Quantum bond vibrations in a C₁₉H₁₅⁺ skeleton with one five-membered ring and two six-membered rings

In a Su–Schrieffer–Heeger model without Coulomb terms, 18 π electrons in all, each of spin ½, move on 19 carbon atoms, bonded along 1–2–3–4–5–6–7–8–9–10–11–12–13–8, 5–19–18–17–6, 7–16–15–14–9. The one-electron matrix h has −t on each of the 21 bonds, and each t is the coordinate of its own untruncated oscillator, with the potential (t − 1)²/κ and the quantum ω. In units of an unstrained bond's hopping, κ = 0.8 and ω = 0.05. Enclose the ground energy E, counted from the free oscillators' zero-point energy.

Bounds are rounded outwards (lower ones down, upper ones up), and both terms of a bond's energy are rounded so as to lower it. The tables' gaps come from the printed numbers.

At t = 1, det(x + h) = (x − 1)²(x + 1)(x¹⁶ + x¹⁵ − 19x¹⁴ − 19x¹³ + 143x¹² + 141x¹¹ − 548x¹⁰ − 522x⁹ + 1143x⁸ + 1019x⁷ − 1281x⁶ − 1007x⁵ + 715x⁴ + 431x³ − 178x² − 56x + 18). The occupied Hückel levels are −2.448, −2.161, −1.684, −1.588, −1.363, −1.000, −1.000, −0.840, −0.412, which before rounding give −24.993. A Lewis structure that doubles 2–3, 4–5, 6–17, 7–16, 8–13, 9–10, 11–12, 14–15, 18–19, at t = 1.8, gives E ≤ −9·2.8 = −25.2.

At any geometry the electrons' energy is at least −tr|X| − μ, with X = h − μ, and tr|X| ≤ tr(A + XA⁻¹X)/2 for every matrix A > 0. That is quadratic in the t's, so H lies above a set of softened harmonic oscillators. For μ = 0 and a diagonal A, each atom adds −A/2. A bond gains −ct², with c the mean of 1/A on its two atoms, and its ground energy is −c/(1 − κc) + (ω/2)(√(1 − κc) − 1).
A = 2.3, as in McClelland's bound, gives E ≥ −19·1.15 − 21(0.6667 + 0.0049) = −35.9536. Better, take A = 1.7 on the one atom with one bond, 2.2 on the 13 atoms with two bonds and 2.6 on the five atoms with three bonds:
one bond of type 1–2: c = 195/374, 1 − κc = 109/187, energy −0.8945 − 0.006
nine bonds of type 2–2: c = 5/11, 1 − κc = 7/11, energy −0.7143 − 0.0051
seven bonds of type 2–3: c = 60/143, 1 − κc = 95/143, energy −0.6316 − 0.0047
four bonds of type 3–3: c = 5/13, 1 − κc = 9/13, energy −0.5556 − 0.0042
So E ≥ −(1·1.7 + 13·2.2 + 5·2.6)/2 − 1·0.9005 − 9·0.7194 − 7·0.6363 − 4·0.5598 = −35.7184.

From above, relaxing the bonds to t = 1 + κp, with p the bond order, moves the levels to −3.53, −3.15, −2.54, −2.41, −2.03, −1.53, −1.46, −1.35, −0.76, at an elastic cost of 6.301. From the unrounded levels, that determinant gives E ≤ −31.193, and mixing in states with one phonon and one electron–hole pair gives E ≤ −31.235 (40 ms). The unrounded levels' HOMO–LUMO gap goes from 0.131 to 0.474. The tables give upper minus lower bound relative to the upper bound's gain over Hückel, here 6.242. The choice A = |X|, with μ at the Fermi level, makes the inequality exact at one geometry. At the relaxed one its diagonal is 1.45, 2.12, 1.79, 1.97, 2.13, 2.17, 2.24, 2.28, 2.32, 1.97, 2.03, 2.02, 1.98, 1.93, 2.04, 1.94, 1.82, 1.92, 1.89. The first two rows are worked above, and the last bound is a separate certificate with a full matrix A.
A | E ≥ | gap
a number | −35.9536 | 76%
by number of bonds | −35.7184 | 72%
|X| with every t ≈ 1.47 | no bound: the oscillators are unstable | undefined
|X| at the relaxed geometry | no bound: the oscillators are unstable | undefined
optimized (0.5 s) | −31.510 | 4.4%

The optimized A leaves frequencies of 0.04 to 0.82 times ω. Against the determinant it loses 0.317, 32% of that in the potential's minimum and 68% in zero-point energy, while the phonon admixture gains 0.042. Uncertified:
bonds | Hückel p | relaxed t | mean t in the lower bound
1–2 | 0.75 | 1.62 | 1.67
2–3 | 0.60 | 1.46 | 1.39
3–4 | 0.57 | 1.42 | 1.54
4–5 | 0.65 | 1.59 | 1.47
5–6 | 0.31 | 1.22 | 1.28
5–19 | 0.55 | 1.32 | 1.41
6–7 | 0.49 | 1.30 | 1.39
6–17 | 0.70 | 1.65 | 1.48
7–8 | 0.48 | 1.39 | 1.37
7–16 | 0.60 | 1.55 | 1.48
8–9 | 0.53 | 1.44 | 1.43
8–13 | 0.59 | 1.44 | 1.46
9–10 | 0.56 | 1.43 | 1.43
9–14 | 0.54 | 1.43 | 1.43
10–11 | 0.71 | 1.60 | 1.58
11–12 | 0.62 | 1.46 | 1.47
12–13 | 0.69 | 1.59 | 1.57
14–15 | 0.68 | 1.59 | 1.55
15–16 | 0.65 | 1.48 | 1.51
17–18 | 0.54 | 1.30 | 1.45
18–19 | 0.69 | 1.67 | 1.52

one change | range of relaxed t | E ≥, relaxed A | E ≥, optimized A | E ≤ | gap
ω = 0.03 | as above | unstable | −31.424 | −31.219 | 3.3%
ω = 0.3 | as above | unstable | −32.471 | −31.408 | 17%
ω = 0.5 | as above | unstable | −33.127 | −31.518 | 25%
ω = 1 | as above | unstable | −34.576 | −31.736 | 42%
κ = 0.1 | 1.03 to 1.08 | −25.815 | −25.811 | −25.766 | 5.8%
κ = 0.2 | 1.06 to 1.15 | −26.635 | −26.623 | −26.541 | 5.3%
κ = 0.3 | 1.08 to 1.23 | unstable | −27.432 | −27.317 | 4.9%
κ = 1.2 | 1.33 to 2.06 | unstable | −34.836 | −34.418 | 4.4%
κ = 1.5 | 1.40 to 2.36 | unstable | −37.361 | −36.829 | 4.5%